Choosing operators to bound an observable: the π and unpaired electrons of the radical CN=[N] with its N2–N3 bond stretched to 1.35 Å

The radical CH₃N₂ (SMILES CN=[N], with its heavy atoms numbered from the left), with its N2–N3 bond stretched from 1.17 to 1.35 Å. Its heavy atoms lie in the xy plane. We keep 3 electrons in 3 localized ROHF/cc-pVDZ orbitals of the doublet, and freeze the other 20. Filled in the mean field: 1 = πz(N2–N3). Half filled: 2 = p(N3). Empty: 3 = πz*(N2–N3).

Let a_p and b_p remove an up and a down electron from orbital p, and E_pq = a_p†a_q + b_p†b_q. Then H = Σ h_pq E_pq + ½ Σ (pq|rs) (E_pq E_rs − δ_qr E_ps) is defined by these rounded integrals, with h_pq = h_qp and (pq|rs) = (qp|rs) = (rs|pq). Any others are set to zero. That can drop small repulsion integrals, apart from their mean field, which we add to h. With that and the rounding, this H is only a model of the active space. Energies are in millihartree.
h11 = −1442, h22 = −1374, h33 = −1191, h13 = 105
(11|11) = 509, (11|22) = 470, (11|33) = 524, (22|22) = 628, (22|33) = 496, (33|33) = 565
(12|12) = 17, (13|13) = 176, (23|23) = 20
(11|13) = 2, (22|13) = −113, (33|13) = 6
(12|23) = −13

E₀ is the lowest energy of this finite-basis H for 3 electrons with total spin 1/2. ⟨H⟩ is linear in the moments γ_pq = ⟨E_pq⟩ and Γ(pq|rs) = ⟨E_pq E_rs⟩ − δ_qr γ_ps, the spin-free one- and two-electron reduced density matrices (RDMs). As H is real, we can take the state to be real, with γ_pq = γ_qp and Γ(pq|rs) = Γ(rs|pq) = Γ(qp|sr). Minimizing ⟨H⟩ over all values of the moments that meet a chosen set of necessary conditions is a semidefinite program, and gives a lower bound (the variational 2-RDM method, or bootstrap).

Our operators are the excitations E_pq, the triplet excitations M_pq = √6 b_p†a_q, the singlet pairs S_pq = b_q a_p + b_p a_q, the triplet pairs T_pq = √6 a_q a_p, the hole pairs S† and T†, and c_p = √2 a_p and c†. The square roots only clear fractions. Averaging a state over all directions of its spin leaves γ and Γ unchanged, so we always do so, for trial states too. Then γ and Γ determine the averages of our operators' products. Normal ordering gives
⟨M_pq†M_rs⟩ = 3δ_pr γ_qs − Γ(qp|rs) − 2Γ(qs|rp)
⟨S_pq†S_rs⟩ = Γ(pr|qs) + Γ(ps|qr)
For holes, add 2δ_pq w_rs + 2δ_rs w_pq − δ_ps w_rq − δ_rq w_ps to each Γ(pq|rs), where w = δ − γ.

The N-representability conditions that we impose are:
- Sum rules, two for the number of electrons and one for the total spin: Σ γ_pp = 3, Σ_r Γ(pq|rr) = 2γ_pq and Σ Γ(pq|qp) = 0.
- Box bounds: 0 ≤ γ_pp ≤ 2, 0 ≤ Γ(pp|qq) ≤ 4, and any other γ is within ±1 and Γ within ±2.
- ⟨A†A⟩ ≥ 0 for each single operator A above.
- The square O†O has ⟨O†O⟩ ≥ 0 for every real combination O of the operators in a chosen basis, so that their moment matrix ⟨A†B⟩ is positive semidefinite. It has a block for each type of operator, and the constant 1 counts as type E. Complete blocks give the P (S, T), Q (S†, T†) and G (E, M) conditions.

This H is small enough to diagonalize, so we do that first. To make a trial state, we take the main kets of the exact lowest state, and optimize and round their amplitudes. This trial state, which we don't normalize, gives an upper bound. In its kets, pq creates the singlet pair a_p†b_q† + a_q†b_p†, pp creates a_p†b_p†, and a lone p creates a_p†.
ψ = 50|11 2⟩ − 14|33 2⟩ − 4|23 1⟩ − 2|13 2⟩
Its energy is U ≈ −2875.182, and its correlation energy, counted from its first ket, is 49. The orbitals hold 1.85, 1.00 and 0.15 electrons. By the gap we mean U minus the lower bound, and by a gain or loss a rise or fall of the lower bound. We also solve with complete blocks beforehand, and use that bound and E₀ to judge our progress and decide when to stop.

We want to bound X = γ33 in the lowest state with this number and spin. It is the number of electrons in orbital 3, and is 0.153 in ψ. That lowest state has ⟨H⟩ ≤ U, so we add that to the conditions, and find the least and the greatest X that they allow. We start from 19 operators, and drop 4 that add little to the energy's bound. That gives this basis:
Block E: all but E22
Block M: all but M11, M22 and M33

We first find the interval that complete blocks allow, so that we can stop if ours gets nearly as narrow. At each step we look for single operators or groups of up to three that would rule out the solution at either end, and shortlist them by cheap estimates that use ψ. We try each candidate by solving for both ends again, and keep the one that narrows the interval most per operator. Those that we show or work through are picked afterwards: the winner, the best for each end and for the energy, and a sample that favours the better ones. We give each with the lowest eigenvalue that its block would have at each end's solution, and with what it would gain for the energy's own lower bound. The ends are rounded outwards, and their rises and falls follow from the rounded ends. Choices are made before rounding, and ties or very near ties are broken arbitrarily. Gains, losses and computed bounds follow from the rounded gaps, so a very small gain or loss shows as zero. Moments, matrix entries, weights and other diagnostics are each rounded from unrounded values, so they can disagree in the last digits, or show as zero when small. Numbers are computed in floating point unless they are called proved. Proved bounds are also rounded outwards, and the proof rounds U up. By the minimizer we mean the optimal moments, taken near their analytic centre if they aren't unique.

Step 1. Now 0.064 ≤ X ≤ 0.289, and the gap is 7.81. We try 6 candidates, and show 5.
The solution with the greatest X has Γ(12|12) = −0.35 (0.00 in ψ; coefficient 17 in ⟨H⟩, counting every term with this moment), Γ(23|23) = −0.35 (0.00 in ψ; coefficient 20 in ⟨H⟩), γ11 = 1.71, γ22 = 1.00, γ33 = 0.29, Γ(11|11) = 1.71, Γ(13|13) = −0.70, Γ(22|22) = 0 and Γ(33|33) = 0.29. For O = S22† + 0.9 S11† + 0.4 S33†,
⟨O†O⟩ = [4 − 4γ22 + 2Γ(22|22)] + 0.81[4 − 4γ11 + 2Γ(11|11)] + 0.16[4 − 4γ33 + 2Γ(33|33)] + 3.6Γ(12|12) + 1.6Γ(23|23) + 1.44Γ(13|13) = 0.00 + 0.47 + 0.55 − 1.26 − 0.56 − 1.01 = −1.81, against 0.08 in ψ.
add | eigenvalue at the least X | at the greatest | rise of the least X | fall of the greatest | gain for the energy
M11 | −0.0028 | −0.0086 | 0.000 | 0.001 | 0.01
S11, S22, S33 | −0.42 | −0.93 | 0.009 | 0.038 | 2.78
S22, S33 | −0.29 | −0.48 | 0.005 | 0.025 | 1.72
S11†, S22† | −0.29 | −0.46 | 0.004 | 0.016 | 1.36
S11†, S22†, S33† | −0.42 | −0.93 | 0.008 | 0.032 | 2.43
We keep S11, S22 and S33.

Step 2. Now 0.073 ≤ X ≤ 0.251, and the gap is 5.03. We try 9 candidates, and show 8.
The solution with the greatest X has Γ(33|33) = 0.25 (0.14 in ψ) and Γ(13|13) = −0.66 (−0.51 in ψ; coefficient 176 in ⟨H⟩). For A = M33, B = M13 and C = M31,
⟨A†A⟩ = 3γ33 − 3Γ(33|33) = 0
⟨A†B⟩ = −3Γ(13|33) = 0.016, ⟨B†B⟩ = 3γ33 − 2Γ(11|33) − Γ(13|31) = 0.750
⟨A†C⟩ = 3γ13 − 3Γ(13|33) = 0.003, ⟨B†C⟩ = −3Γ(13|13) = 1.984, ⟨C†C⟩ = 3γ11 − 2Γ(11|33) − Γ(13|31) = 5.25
So O = A − 0.9B + 0.35C has ⟨O†O⟩ = −0.026, against 0.10 in ψ.
add | at the least | at the greatest | rise | fall | energy
M11 | −0.0018 | −0.013 | 0.000 | 0.000 | 0.01
M22 | −0.028 | −0.050 | 0.017 | 0.026 | 2.27
M33 | −0.0039 | −0.014 | 0.000 | 0.000 | 0.01
S13 | −0.020 | −0.017 | 0.002 | 0.001 | 0.16
S11†, S13†, S22† | −0.082 | −0.016 | 0.002 | 0.001 | 0.16
S11†, S22† | −0.079 | −0.0069 | 0.002 | 0.000 | 0.13
S13†, S22† | −0.019 | −0.013 | 0.002 | 0.001 | 0.14
S22†, S33† | −0.00018 | 0.0026 | 0.000 | 0.000 | 0.00
We keep M22, which flips the spin in p(N3).

Step 3. Now 0.0907 ≤ X ≤ 0.2250, and the gap is 2.758. We try 7 candidates, and show 6.
The solution with the greatest X has Γ(12|12) = −0.10 (0.00 in ψ; coefficient 17 in ⟨H⟩) and Γ(12|32) = 0.04 (0.00 in ψ; coefficient −26 in ⟨H⟩). For A = S22†, B = S13† and C = S11†,
⟨A†A⟩ = 4 − 4γ22 + 2Γ(22|22) = 0.01
⟨A†B⟩ = 2Γ(12|32) = 0.08, ⟨B†B⟩ = 2 − γ11 − γ33 + Γ(11|33) + Γ(13|31) = 0
⟨A†C⟩ = 2Γ(12|12) = −0.20, ⟨B†C⟩ = −2γ13 + 2Γ(11|13) = 0.02, ⟨C†C⟩ = 4 − 4γ11 + 2Γ(11|11) = 0.43
So O = A − 0.7B + 0.4C has ⟨O†O⟩ = −0.20, against 0.046 in ψ.
add | at the least | at the greatest | rise | fall | energy
M11 | −0.0041 | −0.017 | 0.0000 | 0.0008 | 0.023
S13 | −0.024 | −0.078 | 0.0010 | 0.0038 | 0.226
S11†, S13†, S22† | −0.18 | −0.12 | 0.0133 | 0.0092 | 0.977
S11†, S22† | −0.18 | −0.068 | 0.0062 | 0.0024 | 0.416
S11†, S22†, S33† | −0.24 | −0.16 | 0.0078 | 0.0055 | 0.598
S13†, S22† | −0.019 | −0.071 | 0.0004 | 0.0025 | 0.144
We keep S11†, S13† and S22†.

Step 4. Now 0.1040 ≤ X ≤ 0.2158, and the gap is 1.781. We try 5 candidates.
The solution with the greatest X has Γ(12|12) = −0.077 (0.00 in ψ; coefficient 17 in ⟨H⟩), γ11 = 1.793, γ22 = 0.992, γ33 = 0.22, Γ(11|11) = 1.793, Γ(13|13) = −0.58, Γ(22|22) = 0.012, Γ(23|23) = 0.01 and Γ(33|33) = 0.22. For O = S11† + S22† + 0.3 S33†,
⟨O†O⟩ = [4 − 4γ11 + 2Γ(11|11)] + [4 − 4γ22 + 2Γ(22|22)] + 0.09[4 − 4γ33 + 2Γ(33|33)] + 4Γ(12|12) + 1.2Γ(13|13) + 1.2Γ(23|23) = 0.41 + 0.06 + 0.32 − 0.31 − 0.70 + 0.01 = −0.21, against 0.001 in ψ.
add | at the least | at the greatest | rise | fall | energy
M11 | −0.0054 | −0.014 | 0.0001 | 0.0004 | 0.005
M33 | −0.017 | −0.043 | 0.0009 | 0.0028 | 0.096
S12, S23 | −0.0044 | −0.013 | 0.0002 | 0.0007 | 0.022
S13 | −0.0073 | −0.017 | 0.0006 | 0.0023 | 0.081
S33† | −0.038 | −0.10 | 0.0033 | 0.0078 | 0.342
We keep S33†, which puts a singlet pair into πz*(N2–N3).

Step 5. Now 0.1073 ≤ X ≤ 0.2080, and the gap is 1.439. We try 4 candidates.
The solution with the greatest X has Γ(13|33) = −0.0111 (0.000 in ψ; coefficient 12 in ⟨H⟩), Γ(13|13) = −0.579 (−0.51 in ψ; coefficient 176 in ⟨H⟩), Γ(11|11) = 1.79, Γ(11|13) = −0.006, Γ(11|33) = 0.007, Γ(13|31) = −0.007 and Γ(33|33) = 0.208. For O = S13 + 0.5 S33 + 0.15 S11,
⟨O†O⟩ = [Γ(11|33) + Γ(13|31)] + 0.5Γ(33|33) + 0.045Γ(11|11) + 2Γ(13|33) + 0.6Γ(11|13) + 0.3Γ(13|13) = 0.0000 + 0.1040 + 0.0806 − 0.0222 − 0.0036 − 0.1737 = −0.0149, against 0.0004 in ψ.
add | at the least | at the greatest | rise | fall | energy
M11 | −0.0063 | −0.0087 | 0.0010 | 0.0014 | 0.078
M33 | −0.017 | −0.031 | 0.0050 | 0.0095 | 0.409
S12, S23 | −0.0041 | −0.0088 | 0.0002 | 0.0006 | 0.026
S13 | −0.0068 | −0.018 | 0.0054 | 0.0119 | 0.493
We keep S13, which takes a singlet pair from πz(N2–N3) and πz*(N2–N3).

Step 6. Now 0.1127 ≤ X ≤ 0.1961, and the gap is 0.946. We try 3 candidates.
The solution with the greatest X has Γ(12|23) = 0.251 (0.14 in ψ; coefficient −26 in ⟨H⟩), Γ(23|32) = −0.130 (−0.07 in ψ; coefficient 20 in ⟨H⟩), Γ(11|22) = 1.80, Γ(12|21) = −0.86, Γ(13|22) = 0.006 and Γ(22|33) = 0.181. For O = S23 − 0.3 S12,
⟨O†O⟩ = [Γ(22|33) + Γ(23|32)] + 0.09[Γ(11|22) + Γ(12|21)] − 0.6[Γ(12|23) + Γ(13|22)] = 0.0510 + 0.0846 − 0.1542 = −0.0186, against 0.085 in ψ.
add | at the least | at the greatest | rise | fall | energy
M11 | −0.0024 | −0.0041 | 0.0003 | 0.0016 | 0.027
M33 | −0.0095 | −0.029 | 0.0030 | 0.0032 | 0.171
S12, S23 | −0.0020 | −0.018 | 0.0001 | 0.0015 | 0.018
We keep M33, which flips the spin in πz*(N2–N3).

We have added 10 operators. We stop here, because little is left to gain in this way. A greedy search for the energy's bound, in which we allow larger groups, would have added the same ones.
basis | least X | greatest X | energy's gap
chosen for X | 0.115 | 0.193 | 0.775
complete | 0.116 | 0.191 | 0.767

For a proof, we bound H + fX from below with our basis, where 1/|f| is about the multiplier of the energy condition at each end. The certificates, rounded to rational numbers and verified in exact arithmetic, prove that in every state with this number and spin:
⟨H⟩ + 47X ≥ −2869.75, so ⟨H⟩ ≤ −2875.18 gives X ≥ 0.115.
⟨H⟩ − 37X ≥ −2882.32, so ⟨H⟩ ≤ −2875.18 gives X ≤ 0.193.
So we have proved 0.115 ≤ X ≤ 0.193 in the lowest state of this H with this number and spin. The exact state from our earlier diagonalization has X ≈ 0.145.